Weighted clusters for a compass–Heisenberg-type model on a six-coordinated cubic net, J = −0.1

Spins 1/2 with Pauli matrices σ = (X, Y, Z) sit on an infinite six-coordinated cubic net. Its 3D cell has eight sites (A1 to A8), and A2(1,0,0) is A2 shifted by (1,0,0) cells. Each cell's 24 bonds are equivalent, with K = 1: x-bonds A1–A2(1,0,0), A1–A3, A1–A5(1,1,1), A2–A6, A2–A8(1,1,1), A3–A4, A3–A6(0,0,−1), A4–A5(1,0,0), A4–A7(0,−1,−1), A5–A8(0,−1,0), A6–A7(1,0,0), A7–A8; y-bonds A1–A2, A1–A3(1,1,1), A1–A5(1,1,0), A2–A6(0,1,0), A2–A8, A3–A4(0,1,0), A3–A6, A4–A5, A4–A7(1,0,0), A5–A8, A6–A7, A7–A8(0,0,1).
H = Σ K σᵞᵢσᵞⱼ + J Σ σᵢ·σⱼ counts each bond once, with J = −0.1. Here γ is the bond's own axis. Bound the ground-state energy per site, e.

Bounds are rounded outwards (lower ones down, upper ones up), and a tiny safety margin can shift even round values. Unless stated otherwise, gaps and percentages come from the printed numbers.

Let k be the mean of ⟨σᵞσᵞ⟩ over the bonds and c that of ⟨σ·σ⟩ over the bonds. Then e = 3k − 0.3 c. A symmetry that permutes the bonds' axes permutes X, Y and Z with them, by a rotation that includes time reversal if the permutation is odd. One bond is diagonal in Bell states, with levels −0.7, −1.1, 0.9, 0.9. Term by term, e ≥ −3 × 1.1 = −3.3000.

Any state bounds e from above. These repeat a unit along the given cell vectors, perhaps with commuting or disjoint gates on top, so that interval arithmetic can evaluate them on the infinite lattice.
optimized unit | repeated by | e ≤
16 unentangled spins | (1,1,0) (1,0,1) (0,1,1) | −1.5 + 10⁻⁶
16 spins with 48 commuting gates exp(−iθSᶻSᶻ), one a bond, in local axes | (1,1,0) (1,0,1) (0,1,1) | −1.6317
one 16-site cluster | (1,1,0) (1,0,1) (0,1,1) | −1.5688
one 16-site cluster joined by four 4-site gates | (1,1,0) (1,0,1) (0,1,1) | −1.6034

For Anderson's cluster bound, spread one cell's total couplings, 24 for k and −2.4 for c, over the matching terms in a cluster, to make an operator W. Averaged over its symmetry copies, ⟨W⟩ = 8e in the ground state, so e ≥ λ/8 for its lowest eigenvalue λ. The weights can be tuned, and other terms added with weights that cancel over equivalent places, since neither changes that average. These are six of 47 clusters tried with tuned weights, each the best trade-off of bound and simplicity in its size range, except III, picked as a weaker contrast:
I, a square with one of its 16 neighbours: A1, A2, A6, A3, A4(0,1,0)
II, A1 with five of its six neighbours and one further site: A1, A3, A3(1,1,1), A5(1,1,1), A2, A2(1,0,0), A6
III, a hexagon with two of its 20 neighbours: A1, A2, A8, A5(0,1,0), A4(0,1,0), A3, A6, A7(0,0,−1)
IV, A1 with its six neighbours and two further sites: A1, A3, A3(1,1,1), A5(1,1,1), A2, A2(1,0,0), A5(1,1,0), A6, A6(1,1,0)
V, A1 with its six neighbours and four further sites: A1, A3, A3(1,1,1), A5(1,1,1), A2, A2(1,0,0), A5(1,1,0), A6, A4(0,1,0), A6(1,1,0), A4(1,1,1)
VI, A1 with its six neighbours and five further sites: A1, A3, A3(1,1,1), A5(1,1,1), A2, A2(1,0,0), A5(1,1,0), A6, A4(0,1,0), A6(1,1,0), A4(1,1,1), A8(1,0,0)

The table has certified lower bounds on e, with the number of free weights in brackets. The gap is from a row's best bound to the best trial state's energy, relative to that energy's magnitude, 1.6317.
cluster | sites | bonds | equal weights | tuned weights | added pair terms | added four-site terms | gap | seconds
I | 5 | 5 | −2.1177 | −2.0060 (8) | −1.9806 (22) | −1.9667 (40) | 21% | 0.1
II | 7 | 7 | −1.9902 | −1.8632 (12) | −1.8249 (49) | not run | 12% | 0.4
III | 8 | 10 | −2.0490 | −1.9585 (4) | −1.9284 (14) | −1.9082 (26) | 17% | 1
IV | 9 | 10 | −1.9143 | −1.8035 (8) | −1.7816 (35) | not run | 9.2% | 2
V | 11 | 14 | −1.9186 | −1.7818 (12) | −1.7501 (66) | not run | 7.3% | 24
VI | 12 | 16 | −1.9121 | −1.7752 (30) | not run | not run | 8.8% | 8
On V, tuned weights close 48% of the gap from −1.9186 and added pair terms 11%. The 7 sites of II beat the 8 of III by 0.0833.

Number the sites of V from 1 to 11. Each row's terms share its weight evenly.
for | terms | equal weight | mean in a ground state of that W | tuned weight
k | 1–2, 1–3 | 24/7 | −0.488 | 6.8
k | 1–4, 1–7 | 24/7 | −0.550 | 5.6
k | 1–5, 1–6 | 24/7 | −0.550 | 5.6
k | 2–8, 3–10 | 24/7 | −0.673 | 1.5
k | 2–9, 3–11 | 24/7 | −0.673 | 1.5
k | 4–11, 7–9 | 24/7 | −0.683 | 1.5
k | 5–8, 6–10 | 24/7 | −0.683 | 1.5
c | 1–2, 1–3 | −12/35 | 0.299 | −1
c | 1–4, 1–7 | −12/35 | −0.040 | −1
c | 1–5, 1–6 | −12/35 | −0.040 | −1
c | 2–8, 3–10 | −12/35 | −0.010 | 0.1
c | 2–9, 3–11 | −12/35 | −0.010 | 0.1
c | 4–11, 7–9 | −12/35 | 0.786 | 0.2
c | 5–8, 6–10 | −12/35 | 0.786 | 0.2
Equal weights let k be −0.683 on 4–11 but −0.488 on the equivalent 1–2. Tuning gives these two terms the weights 0.75 and 3.4, and both means become −0.585 in a mixture of the tuned W's lowest states. With these rounded weights, interval Cholesky factorization proves W ≥ −14.2605, so e ≥ −1.7826. The table's −1.7818 comes from a separate certificate, with the weights tuned to seven decimals.

That optimum still tells apart operators that the lattice makes equivalent. Added terms equalize the sets (a), (b) and (c) in turn, each the best of up to four tried, using twelve of the 54 further free weights.
set | added terms | mean just before its turn | weight
(a) | X₁X₈, Y₁Y₁₀ | −0.426 | 0.8
(a) | X₁X₁₁, Y₁Y₉ | −0.403 | 0.7
(a) | X₃X₆, Y₂Y₅ | −0.466 | −0.5
(a) | X₂X₇, Y₃Y₄ | −0.478 | −0.5
(a) | X₄X₅, Y₆Y₇ | −0.494 | −0.5
(b) | X₂X₄, Y₃Y₇ | 0.579 | 0.5
(b) | X₂X₆, Y₃Y₅ | 0.582 | 0.4
(b) | X₄X₆, Y₅Y₇ | 0.604 | 0.7
(b) | X₁₀X₁₁, Y₈Y₉ | 0.572 | −0.7
(b) | X₈X₁₁, Y₉Y₁₀ | 0.477 | −0.9
(c) | X₁X₁₀, Y₁Y₈ | −0.425 | 0.9
(c) | X₁X₉, Y₁Y₁₁ | −0.429 | 0.7
(c) | X₂X₅, Y₃Y₆ | −0.474 | −0.5
(c) | X₃X₄, Y₂Y₇ | −0.473 | −0.5
(c) | X₆X₇, Y₄Y₅ | −0.489 | −0.6
The 14 earlier weights are now 6.6, 6.4, 6.1, 1.3, 0.9, 1.5, 1.2, −0.9, −1, −1, 0.1, 0, 0.2, 0.2. With this rounding, W ≥ −14.1073, so e ≥ −1.7635, a gain of 0.0191. With unrounded weights, the three steps bring 42.6%, 27.8% and 29.6% of the gain. The table's −1.7501 comes from a separate certificate, with all 66 free weights tuned to seven decimals.

The best lower bound is the table's entry for V with added pair terms, whose certificate isn't printed. So −1.7501 ≤ e ≤ −1.6317, which is 0.1317 to 0.2501 below the unentangled state's −1.5. Diagonalizing 16 sites with periods (1,1,0) (1,0,1) (0,1,1) gives an uncertified −1.6897.
uncertified mean | optimum of cluster V | best trial state | difference × coefficient in e
k | −0.5749 | −0.5385 | 0.1092
c | 0.0840 | 0.0540 | 0.0090
The last column adds up to 0.1182, which differs from cluster V's gap of 0.1184 owing to rounding.

Retuning cluster V, without added terms, at other values of J gives these bounds, beside its uncertified means:
J | e ≥ | k | c
−0.7 | −2.4594 | −0.22 | 0.86
−0.5 | −2.0001 | −0.45 | 0.44
−0.3 | −1.8701 | −0.57 | 0.18
0.1 | −2.1334 | −0.59 | −1.24
0.3 | −2.9023 | −0.58 | −1.30
0.7 | −4.4773 | −0.57 | −1.32
Used as a trial state at another J, the original ground state has energy e + (3c)(J + 0.1), which can't be below that row's bound. Since e ≤ −1.6317, J = 0.1 gives c ≥ (−2.1334 + 1.6317)/0.6 ≥ −0.837 and J = −0.5 gives c ≤ (−2.0001 + 1.6317)/(−1.2) ≤ 0.307.